Weighted Anderson clusters for a spin-(3/2, ½, ½, 3/2) Heisenberg strip with four sites, one square and two pendant spins per cell

Each cell n ∈ ℤ has spins aₙ, bₙ, cₙ and dₙ of lengths 3/2, ½, ½ and 3/2 (ħ = 1), and

H = Σₙ [aₙ·bₙ + cₙ·dₙ + bₙ·cₙ + bₙ·bₙ₊₁ + cₙ·cₙ₊₁].

Bound the ground-state energy per cell, e, by sharing each coupling among its copies in a finite cluster, equally and then optimally.

Gaps and percentage ranges come from the printed, rounded bounds, and the ranges are rounded outwards (lower ends down, upper ends up).

If the translates of K add up to H, then e is at least K's lowest level. All bounds are verified and rounded outwards. On the consecutive sites b₁, c₁, d₁, a₂, b₂, c₂ (written b₁…c₂), equal shares give

K = a₂·b₂ + c₁·d₁ + (1/2) (b₁·c₁ + b₂·c₂) + b₁·b₂ + c₁·c₂.

The lowest sectors of K begin at −2.783 for total spin 0 (6 multiplets), −2.891 for 1 (14), −3.035 for 2 (15) and −3.184 for 3 (11). So e ≥ −3.184.

On a₁…c₂, equal shares give

K = (1/2) (a₁·b₁ + a₂·b₂ + b₁·c₁ + b₂·c₂) + c₁·d₁ + b₁·b₂ + c₁·c₂.

The lowest sectors of K begin at −3.045 for total spin ½ (29 multiplets), −3.164 for 3/2 (46), −3.085 for 5/2 (45) and −2.947 for 7/2 (32). So e ≥ −3.164.

The lowest multiplet has ⟨a₁·b₁⟩ = −1.11 and ⟨a₂·b₂⟩ = −1.05; ⟨b₁·c₁⟩ = −0.19 and ⟨b₂·c₂⟩ = −0.30. To first order, moving part of a positive coupling to a copy with a higher mean raises the level. Optimizing and rounding gives

K = 0.5 a₁·b₁ + 0.5 a₂·b₂ + c₁·d₁ + 0.75 b₁·c₁ + 0.25 b₂·c₂ + b₁·b₂ + c₁·c₂.

The lowest sectors of K begin at −3.043 for total spin ½, −3.1483 for 3/2, −3.064 for 5/2 and −2.918 for 7/2. So e ≥ −3.149. This cluster's −3.148 in the table below uses the shares before rounding.

Matrix-product states of bond dimension χ give e ≤ −2.858 (χ = 2), −2.936 (χ = 4), −2.958 (χ = 8), −2.965 (χ = 16), −2.968 (χ = 32) and −2.969 (χ = 48). For 8 of the 10 clusters tried, picked by their results, the table has the lower bound with equal shares, that level's total spin, and the bound with optimized shares. A gap is the distance to −2.969 as a fraction of |e| ≈ 2.969.

cluster | spins | states | equal shares | total spin | gap | optimized | gap | time
b₁…c₂ | 6 | 256 | −3.184 | 3 | 7.2% | −3.184 | 7.2% | 0.02 s
a₁…c₂ | 7 | 1024 | −3.164 | 3/2 | 6.6% | −3.148 | 6.0% | 0.07 s
a₁…d₂ | 8 | 4096 | −3.125 | 0 | 5.3% | −3.125 | 5.3% | 0.05 s
b₁…a₃ | 8 | 4096 | −3.164 | degenerate | 6.6% | −3.148 | 6.0% | 0.2 s
c₁…b₃ | 8 | 4096 | −3.166 | 0 | 6.6% | −3.139 | 5.7% | 0.1 s
d₁…c₃ | 8 | 4096 | −3.164 | degenerate | 6.6% | −3.148 | 6.0% | 0.1 s
b₁…b₃ | 9 | 8192 | −3.139 | ½ | 5.7% | −3.088 | 4.0% | 0.5 s
b₁…c₃ | 10 | 16384 | −3.111 | 0 | 4.8% | −3.055 | 2.9% | 5 s

So −3.055 ≤ e ≤ −2.969. The lower bound comes from the row b₁…c₃, whose shares are listed below. On a₁…c₂ optimizing gains 0.016. With the rest kept equal, reweighting aₙ·bₙ alone recovers 31% of the unrounded gain; bₙ·cₙ alone, 96% (separate gains need not add up).

On b₁…c₃, the rounded shares below, listed from left to right, prove e ≥ −3.055. At the optimum, some state of the lowest level gives all copies of a term one mean. The means are uncertified.

term | copies' means at equal shares | new shares | common mean at the optimum | trial state
aₙ·bₙ | −1.10, −1.17 | 0.87, 0.13 | −1.141 | −1.143
cₙ·dₙ | −1.17, −1.10 | 0.13, 0.87 | −1.141 | −1.143
bₙ·cₙ | −0.27, −0.20, −0.27 | 0.02, 0.96, 0.02 | −0.246 | −0.233
bₙ·bₙ₊₁ | −0.34, −0.24 | 0.42, 0.58 | −0.263 | −0.225
cₙ·cₙ₊₁ | −0.24, −0.34 | 0.58, 0.42 | −0.263 | −0.225

The classical energy is −2.25, so fluctuations deepen it by 31.9 to 35.8%. Linear spin-wave theory gives −2.9048, above [−3.055, −2.969].

With coupling J on cₙ·cₙ₊₁, the cluster a₁…c₂ has these rounded best shares. The upper bounds use χ ≤ 16.

J | equal-share bound | shares of aₙ·bₙ | bₙ·cₙ | e ≥ | e ≤
0.25 | −2.961 | 0.6, 0.4 | 0.9, 0.1 | −2.934 | −2.831
0.5 | −3.015 | 0.75, 0.25 | 1, 0 | −2.994 | −2.868
1.5 | −3.364 | 0.5, 0.5 | 0.75, 0.25 | −3.354 | −3.090
2 | −3.607 | 0.5, 0.5 | 0.75, 0.25 | −3.600 | −3.235